Keeping one direction of a positive remainder for a three-term power-law potential in two dimensions

(a) A particle in two dimensions has H = −∇² + V with V = r²/4 − 2/r + 5/r² (ħ²/2m = 1). E₀ is its lowest energy with angular momentum ℓ = 2. Compare V with a solvable potential, then improve that bound by the Cauchy–Schwarz inequality.
(b) As in (a), with V = 2r² − 2/r + 5/r².
(c) As in (a), with V = 4r² − 2/r + 5/r².

Bounds are rounded outwards (lower ones down, upper ones up). Percentages come from the rounded numbers as printed.

(a) Writing ψ = r²e^(2iθ)f(r) makes f a radial function in 6 dimensions, with ∇²f = f″ + 5f′/r and weight r⁵.

With the Kratzer potential V₀ = 5/r² − 21/(2r), H₀ has levels eₙ = −441/(4(2n + 7)²). It has φ = r e^(−3r/2) at energy e₀ = −9/4 and a gap Δ = 8/9 above it. The remainder P = V − V₀ − 19/4 is nonnegative,
  r(V − V₀ − 19/4) = r³/4 − 19r/4 + 17/2 = (r − 3)²(r/4 + 1/2) + (r − 2)² ≥ 0
and dropping it gives E₀ ≥ −9/4 + 19/4 = 5/2.

Keep instead P ≥ |Pφ⟩⟨Pφ|/⟨P⟩ and H₀ ≥ e₀ + Δ(1 − |φ⟩⟨φ|). Their sum exceeds e₀ by at least the lower eigenvalue δ of a 2 × 2 matrix on the span of φ and Pφ, with trace Δ + ⟨P²⟩/⟨P⟩ and determinant Δ⟨P⟩. Averaging over the normalized φ², ⟨rⁿ⁺¹⟩/⟨rⁿ⟩ = (n + 8)/3, so ⟨1/r²⟩ = 3/14, ⟨1/r⟩ = 3/7, ⟨r⟩ = 8/3, ⟨r²⟩ = 8 and ⟨r⁴⟩ = 880/9. Then
  ⟨P⟩ = ⟨r²/4 − 19/4 + 17/(2r)⟩ = 2 − 19/4 + 51/14 = 25/28
  ⟨P²⟩ = ⟨r⁴/16 − 19r²/8 + 17r/4 + 361/16 − 323/(4r) + 289/(4r²)⟩ = 55/9 − 19 + 34/3 + 361/16 − 969/28 + 867/56 = 271/144
  trace = 8/9 + (271/144)/(25/28) = 899/300 and determinant = 50/63
so E₀ ≥ 5/2 + δ = 5/2 + 899/600 − √((899/600)² − 50/63) > 2.793. From above, φ itself gives E₀ ≤ 5/2 + 25/28 = 95/28 < 3.393.

The state f = r e^(−a²r²/2) has ⟨rⁿ⁺²⟩/⟨rⁿ⟩ = (n + 8)/(2a²) and ⟨r⟩ = 35√π/(32a), and kinetic energy 7a²/3. So ⟨H⟩ = 7a²/3 + 1/a² − 5√π·a/8 + 5a²/3, which has a minimum near a = 0.744, and a = 3/4 gives E₀ ≤ 21/16 + 16/9 − 15√π/32 + 15/16 = 145/36 − 15√π/32 < 3.197.

So 2.793 ≤ E₀ ≤ 3.197, a gap of 21% of the height above the bottom of the well (1.96). Numerically (uncertified) E₀ ≈ 3.1933. On the same scale the lower bounds 2.500 and 2.793 miss it by 35% and 20%, and the upper bounds 3.393 and 3.197 by 10% and 0.19%. The projection recovers 42% of what dropping P lost. Temple's inequality can't use this φ and this gap, because ⟨P⟩ ≥ Δ.

(b) With the Kratzer potential V₀ = 5/r² − 21/r, H₀ has levels eₙ = −441/(2n + 7)². It has φ = r e^(−3r) at energy e₀ = −9 and a gap Δ = 32/9 above it. The remainder P = V − V₀ − 135/8 is nonnegative,
  r(V − V₀ − 135/8) = 2r³ − 135r/8 + 19 = (r − 7/4)²(2r + 4) + 3(r − 3/2)² ≥ 0
and dropping it gives E₀ ≥ −9 + 135/8 = 63/8.

Averaging over the normalized φ², ⟨rⁿ⁺¹⟩/⟨rⁿ⟩ = (n + 8)/6, so ⟨1/r²⟩ = 6/7, ⟨1/r⟩ = 6/7, ⟨r⟩ = 4/3, ⟨r²⟩ = 2 and ⟨r⁴⟩ = 55/9. Then
  ⟨P⟩ = ⟨2r² − 135/8 + 19/r⟩ = 4 − 135/8 + 114/7 = 191/56
  ⟨P²⟩ = ⟨4r⁴ − 135r²/2 + 76r + 18225/64 − 2565/(4r) + 361/r²⟩ = 220/9 − 135 + 304/3 + 18225/64 − 7695/14 + 2166/7 = 142447/4032
  trace = 32/9 + (142447/4032)/(191/56) = 63781/4584 and determinant = 764/63
so E₀ ≥ 63/8 + δ = 63/8 + 63781/9168 − √((63781/9168)² − 764/63) > 8.80. From above, φ itself gives E₀ ≤ 63/8 + 191/56 = 79/7 < 11.29.

The state f = r e^(−a²r²/2) has ⟨rⁿ⁺²⟩/⟨rⁿ⟩ = (n + 8)/(2a²) and ⟨r⟩ = 35√π/(32a), and kinetic energy 7a²/3. So ⟨H⟩ = 7a²/3 + 8/a² − 5√π·a/8 + 5a²/3, which has a minimum near a = 1.23, and a = 4/3 gives E₀ ≤ 112/27 + 9/2 − 5√π/6 + 80/27 = 209/18 − 5√π/6 < 10.14.

So 8.80 ≤ E₀ ≤ 10.14, a gap of 25% of the height above the bottom of the well (5.29). Numerically (uncertified) E₀ ≈ 9.973. On the same scale the lower bounds 7.87 and 8.80 miss it by 40% and 22%, and the upper bounds 11.29 and 10.14 by 25% and 3.2%. The projection recovers 44% of what dropping P lost.

(c) With the Kratzer potential V₀ = 5/r² − 21/r, H₀ has levels eₙ = −441/(2n + 7)². It has φ = r e^(−3r) at energy e₀ = −9 and a gap Δ = 32/9 above it. The remainder P = V − V₀ − 64/3 is nonnegative,
  r(V − V₀ − 64/3) = 4r³ − 64r/3 + 19 = (r − 4/3)²(4r + 32/3) + 1/27 ≥ 0
and dropping it gives E₀ ≥ −9 + 64/3 = 37/3.

Averaging over the normalized φ², ⟨rⁿ⁺¹⟩/⟨rⁿ⟩ = (n + 8)/6, so ⟨1/r²⟩ = 6/7, ⟨1/r⟩ = 6/7, ⟨r⟩ = 4/3, ⟨r²⟩ = 2 and ⟨r⁴⟩ = 55/9. Then
  ⟨P⟩ = ⟨4r² − 64/3 + 19/r⟩ = 8 − 64/3 + 114/7 = 62/21
  ⟨P²⟩ = ⟨16r⁴ − 512r²/3 + 152r + 4096/9 − 2432/(3r) + 361/r²⟩ = 880/9 − 1024/3 + 608/3 + 4096/9 − 4864/7 + 2166/7 = 1814/63
  trace = 32/9 + (1814/63)/(62/21) = 3713/279 and determinant = 1984/189
so E₀ ≥ 37/3 + δ = 37/3 + 3713/558 − √((3713/558)² − 1984/189) > 13.17. From above, φ itself gives E₀ ≤ 37/3 + 62/21 = 107/7 < 15.29.

The state f = r e^(−a²r²/2) has ⟨rⁿ⁺²⟩/⟨rⁿ⟩ = (n + 8)/(2a²) and ⟨r⟩ = 35√π/(32a), and kinetic energy 7a²/3. So ⟨H⟩ = 7a²/3 + 16/a² − 5√π·a/8 + 5a²/3, which has a minimum near a = 1.45, and a = 3/2 gives E₀ ≤ 21/4 + 64/9 − 15√π/16 + 15/4 = 145/9 − 15√π/16 < 14.45.

So 13.17 ≤ E₀ ≤ 14.45, a gap of 17% of the height above the bottom of the well (7.41). Numerically (uncertified) E₀ ≈ 14.411. On the same scale the lower bounds 12.33 and 13.17 miss it by 28% and 17%, and the upper bounds 15.29 and 14.45 by 12% and 0.53%. The projection recovers 40% of what dropping P lost.